Barta and Temple with polynomials for a Coulomb-plus-quadratic potential in a ball

(a) A particle in the unit ball, with ψ = 0 on the boundary, has H = −∇² + V with V = 4/r − 2r² (ħ²/2m = 1). E₀ is its lowest energy. Enclose E₀.
(b) As in (a), with V = 4/r − 4r².
(c) As in (a), with V = 4/r − 12r².

Bounds are rounded outwards (lower ones down, upper ones up), the second level without V is rounded down, and energy variances are rounded up. Gaps and percentages come from the rounded numbers as printed.

(a) The ground state has no node, so work among radial states. Here ∇²ψ = ψ″ + 2ψ′/r, with weight r².

If ψ > 0 inside, Barta's inequality gives E₀ ≥ inf U, where U = Hψ/ψ.

For ψ = (1 − r)(1 + 3r) = 1 + 2r − 3r², Hψ = 26 − 12r − 2r² − 4r³ + 6r⁴, and
  (1 − r)(1 + 3r)(U − 61/4) = 43/4 − 85r/2 + 175r²/4 − 4r³ + 6r⁴ = (r − 1/2)²(43 + 2r + 6r²) + 5r²/4 ≥ 0
so E₀ ≥ 61/4 = 15.25.

For ψ = (1 − r)(1 + 3r − 2r²) = 1 + 2r − 5r² + 2r³, Hψ = 38 − 44r + 6r² − 4r³ + 10r⁴ − 4r⁵, and
  (1 − r)(1 + 3r − 2r²)(U − 49/3) = 65/3 − 230r/3 + 263r²/3 − 110r³/3 + 10r⁴ − 4r⁵ = (r − 2/3)²[(1 − r)[4(r − 1/12)² + 1007/36] + 1346/75] + (961/675)(r − 29/31)² ≥ 0
so E₀ ≥ 49/3 > 16.333.

Without V the second level of this sector is 4π² > 39. As
  r(V − 2) = 4 − 2r − 2r³ = (1 − r)(4 + 2r + 2r²) ≥ 0
H's second level is E₁ ≥ 39 + 2 = 41 = ρ. If E₁ ≥ ρ, then (H − E₀)(H − ρ) ≥ 0, so a state of mean energy η < ρ and variance σ² gives Temple's bounds η − σ²/(ρ − η) ≤ E₀ ≤ η.

For ψ = 1 + 2r − 5r² + 2r³, (H − 18)ψ = 20 − 80r + 96r² − 40r³ + 10r⁴ − 4r⁵. Averaging over the normalized measure, ⟨rⁿ⟩ = 3/(n + 3). Then
  ‖ψ‖² = ⟨1 + 4r − 6r² − 16r³ + 33r⁴ − 20r⁵ + 4r⁶⟩ = 1 + 3 − 18/5 − 8 + 99/7 − 15/2 + 4/3 = 79/210
  (ψ, (H − 18)ψ) = ⟨20 − 40r − 164r² + 592r³ − 710r⁴ + 408r⁵ − 138r⁶ + 40r⁷ − 8r⁸⟩ = 20 − 30 − 492/5 + 296 − 2130/7 + 153 − 46 + 12 − 24/11 = 51/385
  ‖(H − 18)ψ‖² = ⟨400 − 3200r + 10240r² − 16960r³ + 16016r⁴ − 9440r⁵ + 4160r⁶ − 1568r⁷ + 420r⁸ − 80r⁹ + 16r¹⁰⟩ = 400 − 2400 + 6144 − 8480 + 6864 − 3540 + 4160/3 − 2352/5 + 1260/11 − 20 + 48/13 = 5372/2145
so η = 18 + (51/385)/(79/210) = 15948/869 and σ² = (5372/2145)/(79/210) − (306/869)² < 6.54. Thus E₀ ≥ 15948/869 − 6.54/(41 − 15948/869) > 18.063.

So 18.063 ≤ E₀ ≤ 18.353, a gap of 2.8% of the kinetic energy (10.5). Numerically (uncertified) E₀ ≈ 18.2481. On the same scale the lower bounds 15.250, 16.333 and 18.063 miss it by 29%, 18% and 1.8%, and the upper by 1.0%.

(b) For ψ = (1 − r)(1 + 3r) = 1 + 2r − 3r², Hψ = 26 − 12r − 4r² − 8r³ + 12r⁴, and
  (1 − r)(1 + 3r)(U − 89/6) = 67/6 − 125r/3 + 81r²/2 − 8r³ + 12r⁴ = 12r²(r − 1/3)² + (235/6)(r − 25/47)² + 4/47 ≥ 0
so E₀ ≥ 89/6 > 14.83.

For ψ = (1 − r)(1 + 3r − r²) = 1 + 2r − 4r² + r³, Hψ = 32 − 28r − 8r³ + 16r⁴ − 4r⁵, and
  (1 − r)(1 + 3r − r²)(U − 31/2) = 33/2 − 59r + 62r² − 47r³/2 + 16r⁴ − 4r⁵ = (r − 1/2)²[(r − 1/2)²(8 − 4r) + (177/16 − 3r/2)] + (567/16)(r − 11/18)² ≥ 0
so E₀ ≥ 31/2 = 15.5.

As
  rV = 4 − 4r³ = (1 − r)(4 + 4r + 4r²) ≥ 0
H's second level is E₁ ≥ 39 = ρ.

For ψ = 1 + 2r − 5r² + 2r³, (H − 18)ψ = 20 − 80r + 94r² − 44r³ + 20r⁴ − 8r⁵. Averaging over the normalized measure, ⟨rⁿ⟩ = 3/(n + 3). Then
  ‖ψ‖² = ⟨1 + 4r − 6r² − 16r³ + 33r⁴ − 20r⁵ + 4r⁶⟩ = 1 + 3 − 18/5 − 8 + 99/7 − 15/2 + 4/3 = 79/210
  (ψ, (H − 18)ψ) = ⟨20 − 40r − 166r² + 584r³ − 698r⁴ + 440r⁵ − 204r⁶ + 80r⁷ − 16r⁸⟩ = 20 − 30 − 498/5 + 292 − 2094/7 + 165 − 68 + 24 − 48/11 = −41/385
  ‖(H − 18)ψ‖² = ⟨400 − 3200r + 10160r² − 16800r³ + 16676r⁴ − 11792r⁵ + 6976r⁶ − 3264r⁷ + 1104r⁸ − 320r⁹ + 64r¹⁰⟩ = 400 − 2400 + 6096 − 8400 + 50028/7 − 4422 + 6976/3 − 4896/5 + 3312/11 − 80 + 192/13 = 42802/15015
so η = 18 + (−41/385)/(79/210) = 15396/869 and σ² = (42802/15015)/(79/210) − (246/869)² < 7.5. Thus E₀ ≥ 15396/869 − 7.5/(39 − 15396/869) > 17.36.

So 17.36 ≤ E₀ ≤ 17.72, a gap of 3.4% of the kinetic energy (10.6). Numerically (uncertified) E₀ ≈ 17.578. On the same scale the lower bounds 14.83, 15.50 and 17.36 miss it by 26%, 20% and 2.1%, and the upper by 1.3%.

(c) For ψ = (1 − r)(1 + 3r) = 1 + 2r − 3r², Hψ = 26 − 12r − 12r² − 24r³ + 36r⁴, and
  (1 − r)(1 + 3r)(U − 37/3) = 41/3 − 110r/3 + 25r² − 24r³ + 36r⁴ = r(r − 2/3)²(24 + 36r) + 41(r − 71/123)² + 2/369 ≥ 0
so E₀ ≥ 37/3 > 12.33.

As
  r(V + 8) = 4 + 8r − 12r³ = (1 − r)(4 + 12r + 12r²) ≥ 0
H's second level is E₁ ≥ 39 − 8 = 31 = ρ.

For ψ = 1 + 2r − 5r² + 2r³, (H − 15)ψ = 23 − 74r + 71r² − 54r³ + 60r⁴ − 24r⁵. Averaging over the normalized measure, ⟨rⁿ⟩ = 3/(n + 3). Then
  ‖ψ‖² = ⟨1 + 4r − 6r² − 16r³ + 33r⁴ − 20r⁵ + 4r⁶⟩ = 1 + 3 − 18/5 − 8 + 99/7 − 15/2 + 4/3 = 79/210
  (ψ, (H − 15)ψ) = ⟨23 − 28r − 192r² + 504r³ − 551r⁴ + 508r⁵ − 456r⁶ + 240r⁷ − 48r⁸⟩ = 23 − 21 − 576/5 + 252 − 1653/7 + 381/2 − 152 + 72 − 144/11 = 51/770
  ‖(H − 15)ψ‖² = ⟨529 − 3404r + 8742r² − 12992r³ + 15793r⁴ − 17652r⁵ + 14988r⁶ − 9888r⁷ + 6192r⁸ − 2880r⁹ + 576r¹⁰⟩ = 529 − 2553 + 26226/5 − 6496 + 47379/7 − 13239/2 + 4996 − 14832/5 + 18576/11 − 720 + 1728/13 = 53843/10010
so η = 15 + (51/770)/(79/210) = 13188/869 and σ² = (53843/10010)/(79/210) − (153/869)² < 14.3. Thus E₀ ≥ 13188/869 − 14.3/(31 − 13188/869) > 14.27.

So 14.27 ≤ E₀ ≤ 15.18, a gap of 8.3% of the kinetic energy (11.0). Numerically (uncertified) E₀ ≈ 14.815. On the same scale the lower bounds 12.33 and 14.27 miss it by 23% and 5.0%, and the upper by 3.3%.